Energy bounds for the spin-½ Ising–Heisenberg chain with correlated random bonds

An infinite chain has spins Sₙ of length ½ (ħ = 1). A bond of type A adds 0.5 SᶻₙSᶻₙ₊₁ to H, and one of type B adds Sₙ·Sₙ₊₁. The letters form a Markov chain: A follows A with probability 1/2, and follows B with probability 3/4. Bound the ground-state energy per site, e.

Bounds are rounded outwards (lower ones down, upper ones up). Gaps come from the printed bounds.

A and B have frequencies 3/5 and 2/5. Share each term equally among the windows of three spins that hold it. H is the sum of the windows' operators, so e is at least the mean of their lowest levels.

bonds | frequency | operator | lowest level
AA | 3/10 | 0.25 Sᶻ₁Sᶻ₂ + 0.25 Sᶻ₂Sᶻ₃ | −0.125
AB | 3/10 | 0.25 Sᶻ₁Sᶻ₂ + 0.5 S₂·S₃ | −(2 + √17)/16 ≈ −0.3827
BA | 3/10 | 0.5 S₁·S₂ + 0.25 Sᶻ₂Sᶻ₃ | −(2 + √17)/16 ≈ −0.3827
BB | 1/10 | 0.5 S₁·S₂ + 0.5 S₂·S₃ | −0.5

So e ≥ −0.3172.

On four spins equal shares give −0.3119. Shares may depend on the word, if they still add up along the chain. These optimized and rounded ones do better:

bonds | frequency | operator | lowest level
AAA | 3/20 | 0.5 Sᶻ₂Sᶻ₃ | −0.125
AAB | 3/20 | 0.3 Sᶻ₂Sᶻ₃ + 0.2 S₃·S₄ | −0.175
ABA | 9/40 | 0.2 Sᶻ₁Sᶻ₂ + 0.6 S₂·S₃ + 0.2 Sᶻ₃Sᶻ₄ | −(3 + 2√10)/20 ≈ −0.4662
ABB | 3/40 | 0.2 Sᶻ₁Sᶻ₂ + 0.5 S₂·S₃ + 0.3 S₃·S₄ | −(5 + √161)/40 ≈ −0.4422
BAA | 3/20 | 0.2 S₁·S₂ + 0.3 Sᶻ₂Sᶻ₃ | −0.175
BAB | 3/20 | 0.2 S₁·S₂ + 0.1 Sᶻ₂Sᶻ₃ + 0.2 S₃·S₄ | −(4 + √65)/40 ≈ −0.3016
BBA | 3/40 | 0.3 S₁·S₂ + 0.5 S₂·S₃ + 0.2 Sᶻ₃Sᶻ₄ | −(5 + √161)/40 ≈ −0.4422
BBB | 1/40 | 0.3 S₁·S₂ + 0.4 S₂·S₃ + 0.3 S₃·S₄ | −(5 + 2√7)/20 ≈ −0.5146

So e ≥ −0.3006.

From above, cut the chain into blocks in symmetrized ground states, so that cut bonds average to zero. For example, open blocks have ground energies −0.125 for A, −0.750 for B, −0.375 for AAA, −0.890 for AAB, −0.809 for ABA, −1.090 for ABB, −1.508 for BAB and −1.616 for BBB. Cuts chosen from left to right, each after seeing the bonds of the longest allowed block and the next bond, give e ≤ −0.25499 for blocks of up to 2 spins, −0.277 for 4, −0.2826 for 6, −0.2847 for 8 and −0.2859 for 10.

In the optimized lower bounds below, each window may pass to the next any operator on their common spins, which can beat the shares printed above. A gap is the distance to −0.2859, as a fraction of |e| ≈ 0.2859.

spins | words | equal shares | gap | optimized | gap | time
3 | 4 | −0.3172 | 11% | −0.3172 | 11% | 0.08 s
4 | 8 | −0.3119 | 9.1% | −0.298 | 4.2% | 0.3 s
5 | 16 | −0.306 | 7.0% | −0.2931 | 2.5% | 1 s
6 | 32 | −0.303 | 6.0% | −0.29051 | 1.6% | 7 s

Hence −0.29051 ≤ e ≤ −0.2859. The lower bound comes from the optimized windows of six spins in this table, by a separate certificate that is not printed. As an uncertified estimate, a matrix-product state on a typical sample of 1500 bonds has −0.290 per site.